Pairing of 10 active spin-½ atoms in shells of an isotropic three-dimensional trap: quasi-spin bounds

Above two frozen levels, the model keeps four levels at ε = 0, 1, 2, 3 (in model units), with room for 6, 10, 15, 21 time-reversed pairs. Of the 10 spin-½ atoms, two in level 1 stay unpaired (seniority 2), and their fixed energy 0 is left out. With p_j pairs in level j, and S₊ = Σ S_j₊ creating a pair in any state,
H = 2 p₂ + 4 p₃ + 6 p₄ − G S₊S₋, G = 0.15.
Bound the lowest energy E in this sector.

Bounds are rounded outwards (lower ones down, upper ones up), and the terms that go into them to the safe side. Gaps come from the printed numbers, unless stated otherwise.

Blocking leaves Ω = 4, 10, 15, 21 places for 4 pairs. The levels are quasi-spins 2, 5, 15/2, 21/2, with S_j₊S_j₋ = p_j(Ω_j − p_j + 1). The Fermi sea p = (4, 0, 0, 0) gives E ≤ 0 − 0.15·(4·1) = −0.6. The total quasi-spin is ≤ 25, so its Casimir gives S₊S₋ ≤ 4·47 = 188 and E ≥ 0 − 0.15·188 = −28.2. The state φ that attains 188 fills each level to 2/25, and has energy (2/25)·206 − 28.2 ≤ −11.72.

Schur complement. The state φ draws 4 of 50 places without replacement, so its energy variance is (4·46/49)·[1036/50 − (206/50)²] ≤ 14.066. Orthogonal to φ the quasi-spin is ≤ 24, so S₊S₋ ≤ 3·46 and H ≥ 0 − 0.15·138 = −20.7. The lower root of (−11.72 − E)(−20.7 − E) = 14.066 gives E ≥ −22.07.

Cauchy–Schwarz. With weights w = 0.15, 0.23, 0.28, 0.34 of sum 1, S₊S₋ ≤ Σ S_j₊S_j₋/w_j, so H ≥ Σ f_j(p_j) with convex f_j:
f₁ = −(0.15/0.15) p(5 − p), increments −4.00, −2.00, 0, 2.00
f₂ = 2 p − (0.15/0.23) p(11 − p), increments −4.52, −3.22, −1.91, −0.61, …, 7.22
f₃ = 4 p − (0.15/0.28) p(16 − p), increments −4.04, −2.96, −1.89, −0.82, …, 10.96
f₄ = 6 p − (0.15/0.34) p(22 − p), increments −3.26, −2.38, −1.50, −0.62, …, 14.38
The 4 smallest increments end at −3.26 (next: −3.22) and give p = (1, 1, 1, 1), so E ≥ −4 − 4.522 − 4.036 − 3.265 ≥ −15.83.

Two-level pieces. Write H as a sum of three pieces, each with one step of the spectrum and a share of G, so that E is at least the sum of their minima. With q pairs above level k, a piece is tridiagonal in q, for two quasi-spins that Perron–Frobenius makes maximal.
k | piece | quasi-spins | q | lowest ≥
1 | 2 q − 0.0525 S₊S₋ | 2, 23 | 0 to 4 | −3.303
2 | 2 q − 0.0585 S₊S₋ | 7, 18 | 0 to 4 | −6.494
3 | 2 q − 0.039 S₊S₋ | 29/2, 21/2 | 0 to 4 | −5.410
Piece 1 has diagonal (−0.21, −0.73, −1.04, −1.14, −1.03) and off-diagonal −0.0525·(√184, √540, √792, √688). Shifted by 3.303, its pivots are 3.09, 2.41, 1.65, 0.836, 0.0050 > 0.
Piece 2 has diagonal (−2.574, −2.212, −1.616, −0.786, 0.278) and off-diagonal −0.0585·(√1584, √2520, √2652, √1848). Shifted by 6.494, its pivots are 3.92, 2.90, 1.90, 0.940, 0.041 > 0.
Piece 3 has diagonal (−4.056, −1.978, 0.256, 2.646, 5.192) and off-diagonal −0.039·(√2184, √3240, √3192, √2088). Shifted by 5.410, its pivots are 1.35, 0.979, 0.630, 0.354, 1.6 > 0.
Summing all three, E ≥ −15.21.

Barta. No off-diagonal element of H is positive, so E is at least the least local energy Hψ/ψ of any ψ > 0. With the amplitude Π x_j^p_j on each placement of the 4 pairs, Hψ/ψ = Σ 2ε_j p_j − G[4 + (Σ p_j/x_j)(Σ (Ω_j − p_j) x_j)]. For x = 1, 0.665, 0.498, 0.398, the five lowest of the 35 fillings p and the highest are
(0, 0, 0, 4): 24 − 0.15·(4 + 10.0503·24.886) ≥ −14.117
(0, 0, 4, 0): 16 − 0.15·(4 + 8.0322·24.486) ≥ −14.102
(0, 0, 1, 3): 22 − 0.15·(4 + 9.5458·24.786) ≥ −14.091
(0, 4, 0, 0): 8 − 0.15·(4 + 6.01504·23.818) ≥ −14.090
(4, 0, 0, 0): 0 − 0.15·(4 + 4·22.478) ≥ −14.087
(2, 0, 0, 2): 12 − 0.15·(4 + 7.0252·23.682) ≥ −13.556
So E ≥ −14.117.

The projected BCS state (S₁₊ + 0.68 S₂₊ + 0.51 S₃₊ + 0.4 S₄₊)⁴|blocked⟩/4! has a squared norm of about 2203, the t⁴ coefficient of (1 + t)⁴ (1 + 0.4624 t)¹⁰ (1 + 0.2601 t)¹⁵ (1 + 0.16 t)²¹. It has ⟨p⟩ ≈ 0.910, 1.17, 1.02, 0.899 and, from unrounded values, Σ 2ε_j⟨p_j⟩ ≤ 11.82458 and ⟨S₊S₋⟩ ≥ 171.37719, so E ≤ 11.82458 − 0.15·171.37719 ≤ −13.8819. Barta's least and greatest local energies Hψ/ψ for a converged ψ > 0 (35 components, 10 ms) give −13.8831 ≤ E ≤ −13.8830, with ⟨p⟩ ≈ 0.906, 1.17, 1.02, 0.911. That upper bound is a gain of 13.283 on the sea, of which this projected state misses 0.0083%.

The column G = 0.15 gives the gap from each lower bound above to −13.8830, as a share of that gain. The other two use their own gains, and retuned, unrounded bounds.
method | G = 0.0375 | G = 0.15 | G = 0.6 | time
Casimir | 4906% | 108% | 17% | <1 ms
Schur | 4204% | 62% | 0.51% | <1 ms
Cauchy–Schwarz | 1.5% | 15% | 5.7% | 40 ms
two-level pieces | 394% | 10% | 0.32% | 20 ms
Barta | 220% | 1.8% | 0.037% | 20 ms